Klein–Gordon levels of a spinless particle in the Deutsch potential, from both sides

In the continuum in two dimensions (ħ = c = 1, unit mass), (E − V)²ψ = (1 − ∇²)ψ with V = −1.5(1 − e^(−0.2r))/r. Bound the lowest positive E for m = 0, |m| = 1 and |m| = 2. Errors are relative to the binding energy 1 − E.

Bounds are rounded outwards (lower ones down, upper ones up). Errors come from the printed numbers.

In each sector, and for any φ(r), completing a square gives 1 − ∇² ≥ M = 1 + φ′ + (2|m| + 1)φ/r − φ². A solution needs (E − V)² ≥ M somewhere, and V ≤ 0, so E ≥ inf L with L = V + √M. From above, a trial energy E < 1 is at or above the level once ⟨(E − V)²⟩ ≥ 1 + ⟨p²⟩ in some state, so any reduced radial function u gives E ≤ ⟨V⟩ + √(1 + ⟨p²⟩ − ⟨V²⟩ + ⟨V⟩²). From a simple start, and with coefficients from convex optimization, each step adds the term that does best and can be rounded and proved in interval arithmetic, with near ties going to the shorter formula. A few of the others, picked by rank, are compared with it, using unrounded and uncertified optima. The tables give L at a few radii, the lower bound's error, and the time to round and prove it. Errors are measured from the middle of a validated node count's interval.

Take m = 0.
1. With φ = 0.2, M = 0.2/r + 0.96 and L ≥ 0.782, tightest at r ≈ 2.1.
2. Adding r e^(−0.1r) removes 95% of the error. That gain would be 99.6% as large with e^(−0.2r) and 48% with 1/(1 + r). With φ = 0.02 + 0.093r e^(−0.1r), M = 0.02/r + 0.9996 + 0.186e^(−0.1r) − 0.01302r e^(−0.1r) − 0.008649r²e^(−0.2r) and L ≥ 0.809, tightest at r ≈ 5.2.
3. Adding 1/(5 + r) removes 66% of the error. That gain would be 64% as large with r/√(1 + r²) and 25% with r/(100 + r²). With φ = 0.42 + 0.03r e^(−0.1r) − 2.095/(5 + r), M = 0.42/r + 0.8236 + 0.06e^(−0.1r) − 0.0282r e^(−0.1r) − 0.0009r²e^(−0.2r) − 2.095/(r(5 + r)) + 1.7598/(5 + r) + 0.1257r e^(−0.1r)/(5 + r) − 2.294025/(5 + r)² and L ≥ 0.80996, tightest at r ≈ 4.1.
4. Adding r e^(−0.2r) removes 97% of the error. That gain would be 98% as large with e^(−0.1r) and 20% with r/(1 + r). With φ = 0.556 + 0.01516r e^(−0.1r) − 2.7796/(5 + r) − 0.01008r e^(−0.2r), φ′ + φ/r = 0.556/r + 0.001516(20 − r)e^(−0.1r) − 13.898/(r(5 + r)²) + 0.002016(r − 10)e^(−0.2r) and L ≥ 0.810442, tightest at r ≈ 2.4 and 6.3.
A node count gives 0.8104594 < E < 0.8104595.
step | L(0.4) | L(1.5) | L(3.2) | L(5.6) | L(10) | error | time
1 | 0.920 | 0.786 | 0.790 | 0.817 | 0.860 | 15% | 20 ms
2 | 0.8171 | 0.8094 | 0.8099 | 0.8091 | 0.8217 | 0.77% | 60 ms
3 | 0.81011 | 0.81034 | 0.81007 | 0.81035 | 0.81673 | 0.26% | 0.1 s
4 | 0.810446 | 0.810452 | 0.810448 | 0.810445 | 0.810820 | 0.0092% | 0.3 s
u = √r e^(−0.25r) has ⟨p²⟩ = 1/16 = 0.0625, ⟨V⟩ = −3/14 ≈ −0.21429 and ⟨V²⟩ ≈ 0.04790, so the root is about 1.02982 and E ≤ 0.8156 (2.7%). u = √r e^(−0.441√(r² + 25)) has ⟨p²⟩ ≈ 0.0617159, ⟨V⟩ ≈ −0.2192681 and ⟨V²⟩ ≈ 0.0494059, so the root is about 1.0297517 and E ≤ 0.810484 (0.013%). The Schrödinger level, near 0.81156 with its rest mass, is too high by about 0.58%.

Take |m| = 1.
1. With φ = 0.3, M = 0.9/r + 0.91 and L ≥ 0.854, tightest at r ≈ 5.3.
2. Adding e^(−0.2r) removes 96% of the error. That gain would be 94% as large with r/√(100 + r²). With φ = 0.397 − 0.384e^(−0.2r), M = 1.191/r + 0.842391 − 1.152e^(−0.2r)/r + 0.381696e^(−0.2r) − 0.147456e^(−0.4r) and L ≥ 0.86671, tightest at r ≈ 6.8.
3. Adding r/(100 + r²) removes 91% of the error. That gain would be 77% as large with r e^(−0.1r). With φ = 0.478 − 0.4697e^(−0.2r) − 1.216r/(100 + r²), M = 1.434/r + 0.771516 − 1.4091e^(−0.2r)/r + 0.5429732e^(−0.2r) − 0.22061809e^(−0.4r) − 4.864/(100 + r²) + 1.162496r/(100 + r²) − 1.1423104r e^(−0.2r)/(100 + r²) + 0.953344r²/(100 + r²)² and L ≥ 0.867158, tightest at r ≈ 3.5 and 9.0.
A node count gives 0.8672031 < E < 0.8672032.
step | L(2) | L(3.7) | L(6.1) | L(9.2) | L(10) | error | time
1 | 0.919 | 0.862 | 0.855 | 0.867 | 0.870 | 9.9% | 20 ms
2 | 0.86692 | 0.86704 | 0.86675 | 0.86727 | 0.86773 | 0.37% | 60 ms
3 | 0.867321 | 0.867159 | 0.867175 | 0.867160 | 0.867169 | 0.034% | 0.2 s
u = r^(3/2) e^(−0.29r) has ⟨p²⟩ = 0.0841, ⟨V⟩ = −101297/593190 ≈ −0.17077 and ⟨V²⟩ ≈ 0.03083, so the root is about 1.04040 and E ≤ 0.8697 (1.9%). u = r^(3/2) e^(−0.408√(r² + 36)) has ⟨p²⟩ ≈ 0.0833359, ⟨V⟩ ≈ −0.1730202 and ⟨V²⟩ ≈ 0.0311706, so the root is about 1.0402410 and E ≤ 0.867221 (0.013%).

Take |m| = 2. As V ≥ −1.5/r, N = ½ + √(4 − 2.25) ≈ 1.82288 gives E ≥ N/√(N² + 2.25) ≥ 0.772 (140%).
1. With φ = 0.3, M = 1.5/r + 0.91 and L ≥ 0.8979, tightest at r ≈ 8.0.
2. Adding r e^(−0.05r) removes 94% of the error. That gain would be 97% as large with r/(400 + r²). With φ = 0.084 + 0.0372r e^(−0.05r), M = 0.42/r + 0.992944 + 0.2232e^(−0.05r) − 0.0081096r e^(−0.05r) − 0.00138384r²e^(−0.1r) and L ≥ 0.90459, tightest at r ≈ 6.3 and 14.
3. Adding r/(400 + r²) removes 76% of the error. That gain would be 86% as large with 1/(5 + r). With φ = 0.02 + 0.0997r e^(−0.05r) − 15.839r/(400 + r²), M = 0.1/r + 0.9996 + 0.5982e^(−0.05r) − 0.008973r e^(−0.05r) − 0.00994009r²e^(−0.1r) − 95.034/(400 + r²) + 0.63356r/(400 + r²) + 3.1582966r²e^(−0.05r)/(400 + r²) − 219.195921r²/(400 + r²)² and L ≥ 0.904886, tightest at r ≈ 4.4 and 11.
A node count gives 0.9049798 < E < 0.9049799.
step | L(3) | L(6.2) | L(9.2) | L(13) | L(20) | error | time
1 | 0.9618 | 0.9014 | 0.8987 | 0.9058 | 0.9188 | 7.5% | 10 ms
2 | 0.91234 | 0.90460 | 0.90483 | 0.90462 | 0.90692 | 0.41% | 60 ms
3 | 0.905193 | 0.904920 | 0.904894 | 0.904921 | 0.90695 | 0.099% | 0.2 s
u = r^(5/2) e^(−0.3r) has ⟨p²⟩ = 0.09, ⟨V⟩ = −7029/51200 ≈ −0.13729 and ⟨V²⟩ = 0.02011989375, so the root is about 1.04342 and E ≤ 0.9062 (1.3%). u = r^(5/2) e^(−0.362√(r² + 36)) has ⟨p²⟩ ≈ 0.0889914, ⟨V⟩ ≈ −0.1380359 and ⟨V²⟩ ≈ 0.0200783, so the root is about 1.0430566 and E ≤ 0.905021 (0.043%).

Without the node counts, the best bounds above put the steps from one of these levels to the next between 0.05667 and 0.05678, and between 0.03766 and 0.03787.